Quantum Max Cut on a triangle-free graph with 10 vertices and 15 edges

On 10 qubits, hᵢⱼ = (1 − SWAPᵢⱼ)/2 projects on a singlet. Bound the top eigenvalue λ of Σ hᵢⱼ over the 15 edges 1–2, 1–9, 2–3, 2–5, 2–7, 2–10, 3–4, 4–5, 4–9, 5–6, 6–7, 6–9, 7–8, 8–9, 9–10.

Bounds are rounded outwards (lower ones down, upper ones up). Percentages come from the printed bounds, and the share of λ that the matching achieves is rounded down.

Any state's score bounds λ from below. A maximum cut, {1,3,5,7,9,10} | {2,4,6,8}, misses 1–9, 9–10, and scores 13/2 as a product state. Singlets on the matching 1–9, 2–10, 3–4, 5–6, 7–8 leave 1/4 on the other edges, and score 5 + 10/4 = 7.5.

From above, a star of d edges has Σh ≤ (d+1)/2, so the positive parts of 2⟨h⟩ − 1 form a fractional matching. Its dual, yᵢ + yⱼ ≥ 1 with y = 1 on {2,4,5,7,9} (0 elsewhere), gives λ ≤ (15 + 5)/2 = 10.

Squares of Hermitian operators are nonnegative, and expand by h² = h and {hᵢⱼ, hᵢₖ} = (hᵢⱼ + hᵢₖ − hⱼₖ)/2. Images are under the 4 symmetries generated by (2 9)(3 8)(4 7)(5 6) and (1 10).
  (10 − 4(h₁,₂ + h₂,₃ + h₂,₁₀) − 3h₂,₅ − 2h₂,₇)² = 100 − 38(h₁,₂ + h₂,₃ + h₂,₁₀) − 30h₂,₅ − 21h₂,₇ − 8(h₁,₃ + h₁,₁₀ + h₃,₁₀) − 6(h₁,₅ + h₃,₅ + h₅,₁₀) − 4(h₁,₇ + h₃,₇ + h₇,₁₀) − 3h₅,₇, weight 18, 2 images
  (4 − h₂,₅ − 2h₄,₅ − 3h₅,₆)² = 16 − 4.5h₂,₅ − 8h₄,₅ − 10.5h₅,₆ − h₂,₄ − 1.5h₂,₆ − 3h₄,₆, weight 32, 2 images
  (7 − 2h₂,₇ − 3h₆,₇ − 5h₇,₈)² = 49 − 16h₂,₇ − 22.5h₆,₇ − 32.5h₇,₈ − 3h₂,₆ − 5h₂,₈ − 7.5h₆,₈, weight 19, 2 images
The weighted sum is ≥ 0, with constant 2×18×100 + 2×32×16 + 2×19×49 = 6486. Dropping non-edges, each coefficient of −h should reach 684:
  1–2, 1–9, 2–10, 9–10: 18×38 = 684
  2–3, 8–9: 18×38 = 684
  2–5, 6–9: 18×30 + 32×4.5 = 684
  2–7, 4–9: 18×21 + 19×16 = 682, short by 2 each
  3–4, 7–8: 19×32.5 = 617.5, short by 66.5 each
  4–5, 6–7: 32×8 + 19×22.5 = 683.5, short by 0.5 each
  5–6: 2×32×10.5 = 672, short by 12
Since h ≤ 1, λ ≤ (6486 + 150)/684 < 9.7018.

Diagonalization certifies 8.7255 ≤ λ ≤ 8.7256. Measured from the lower end, the stars are 15% off and these squares 11%. At level k of a hierarchy, a semidefinite program finds the best sum of squares of degree-k polynomials in Paulis or swaps:
  Pauli level 1 (21 moments): λ ≤ 13.1348, 51% off
  swap level 1 (251 moments): λ ≤ 8.9763, 2.9% off
  Pauli level 2 (251 moments, 0.2 s): λ ≤ 8.8558, 1.5% off
  swap level 1 plus products of two edges (790 moments, 1 s): λ ≤ 8.7278, 0.026% off

Uncertified ⟨h⟩ at swap level 1 (in brackets, the top eigenstate), for one edge of each symmetry class: 0.57 (0.50) on 1–2, 0.60 (0.65) on 2–3, 0.53 (0.58) on 2–5, 0.46 (0.46) on 2–7, 0.76 (0.68) on 3–4, 0.65 (0.70) on 4–5, 0.71 (0.56) on 5–6. The relaxation puts 12.031 on the 36 pairs within {1…9}, where a total spin ≥ 1/2 allows (9 − 1)(9 + 3)/8 = 12. That constraint with its symmetry images gives 8.9750, closing 1% of the gap.

Total spin 5 scores 0. For each lower total spin S, the top eigenvalue, and its bound from swap level 1 with ⟨hS²⟩ = S(S+1)⟨h⟩ imposed:
  S = 4, irrep [9,1], dimension 10 − 1 = 9: x/2 ≈ 3.260, where x⁴ − 14x³ + 66x² − 124x + 76 = 0; bound 3.289
  S = 3, irrep [8,2], dimension 45 − 10 = 35: 6.282; bound 6.327
  S = 2, irrep [7,3], dimension 120 − 45 = 75: 7.860; bound 8.029
  S = 1, irrep [6,4], dimension 210 − 120 = 90: 8.726; bound 8.903
  S = 0, irrep [5,5], dimension 252 − 210 = 42: 8.657; bound 8.717
Only S = 1 has a bound reaching λ.

By the printed squares alone, the matching achieves 7.5/9.7018 ≥ 77.3% of λ.